Three electrons in a triple well, in one dimension

Three electrons (ħ = m = 1) move in the continuum on the whole line, in the potential v(x) = −5/cosh²(x + 2) − 5/cosh²(x) − 5.5/cosh²(x − 2). They have the softened Coulomb repulsion w(r) = 0.5/√(r² + 0.25). E is the lowest doublet, and E′ the lowest quartet.

Bounds, including those on v and orbital energies, are rounded outwards (lower ones down, upper ones up). Gaps come from the printed numbers.

Cutting the line at ±6 with Neumann conditions can only lower E, and v ≥ −0.008 outside. With one, two or three electrons out there, their repulsion dropped and the rest bounded as below, the energy is at least −9.494 − 0.008 = −9.502, −4.973 − 2 × 0.008 = −4.989 or −3 × 0.008 = −0.024. So a lower bound for |x| < 6 holds on the whole line, up to −9.502.

Inside the cuts, orbitals 1 to 4 have energies of at least −4.973, −4.545, −4.067, −2.860. Dropping w gives E ≥ −2 × 4.973 − 4.545 = −14.491.

A preliminary trial state gives E ≤ −13.41. Bazley's inequality w ≥ P[P(w + c)⁻¹P]⁻¹P − c holds for any projection P and shift c > 0. If P keeps the orbital products with energy under the cutoff −13.41 + 3c, all others stay at or above −13.41, and a finite matrix gives the bound. Projected singly, the pairs in the orbitals (1,1,2), even or odd under exchange, would trade means for harmonic means:
pair | number | ⟨w⟩ | 1/⟨1/(w + 0.5)⟩ − 0.5
(1,1) even | 1 | 0.507 | 0.442
(1,2) odd | 1.5 | 0.409 − 0.155 ≈ 0.254 | 0.239
(1,2) even | 0.5 | 0.409 + 0.155 ≈ 0.564 | 0.496
First order is about −14.491 + 0.507 + 1.5 × 0.254 + 0.5 × 0.564 ≈ −13.321. The cutoff −11.91 keeps twelve doublets and gives −13.432. The best trial state's main configurations in the first eight orbitals have these uncertified weights.
orbitals | energy | in that matrix's lowest state | in the best trial state
(1,1,2) | −2 × 4.973 − 4.545 = −14.491 | 0.8960 | 0.8859
(1,1,3) | −2 × 4.973 − 4.067 = −14.013 | 0.0540 | 0.0564
(1,2,3) | −4.973 − 4.545 − 4.067 = −13.585 | 0.0349 | 0.0382
(1,2,2) | −4.973 − 2 × 4.545 = −14.063 | 0.0038 | 0.0053
(2,2,3) | −2 × 4.545 − 4.067 = −13.157 | 0.0038 | 0.0043
(2,3,3) | −4.545 − 2 × 4.067 = −12.679 | 0.0031 | 0.0035
(1,1,4) | −2 × 4.973 − 2.860 = −12.806 | 0.0029 | 0.0032
all others | – | 0.0015 | 0.0032

Rayleigh–Ritz with walls at ±6 gives upper bounds, and gaps are relative to w's effect, 1.08.
c | cutoff | Neumann states | lower | upper | gap | time
0.5 | −11.91 | 12 | −13.432 | −13.406 | 2.4% | 30 ms
1 | −10.41 | 29 | −13.420 | −13.409 | 1.0% | 40 ms
2 | −7.41 | 111 | −13.4141 | −13.4119 | 0.20% | 50 ms
3 | −4.41 | 277 | −13.41304 | −13.41223 | 0.075% | 0.11 s
5 | 1.59 | 919 | −13.41258 | −13.41239 | 0.018% | 0.56 s
So −13.41258 ≤ E ≤ −13.41239. Removing electrons in turn (the least spin is lowest, by Lieb–Mattis) leaves two electrons in [−9.49397, −9.49396], costing 3.91842 to 3.91862, then one electron in [−4.97206, −4.97205], costing 4.52190 to 4.52192.

The same method encloses the other state.
state | bound without w (inside the cuts) | main orbitals and weight | lower | upper | minus E
lowest quartet | −13.585 | (1,2,3), 99% | −12.846410 | −12.846387 | [0.565980, 0.566193]

Other repulsions give:
w | E | E′ − E
0.05/√(r² + 0.25) | [−14.37273, −14.37270] | [0.86402, 0.86406]
0.125/√(r² + 0.25) | [−14.20222, −14.20210] | [0.80524, 0.80538]
0.25/√(r² + 0.25) | [−13.92759, −13.92724] | [0.71541, 0.71580]
0.75/√(r² + 0.25) | [−12.9392, −12.9381] | [0.45133, 0.45256]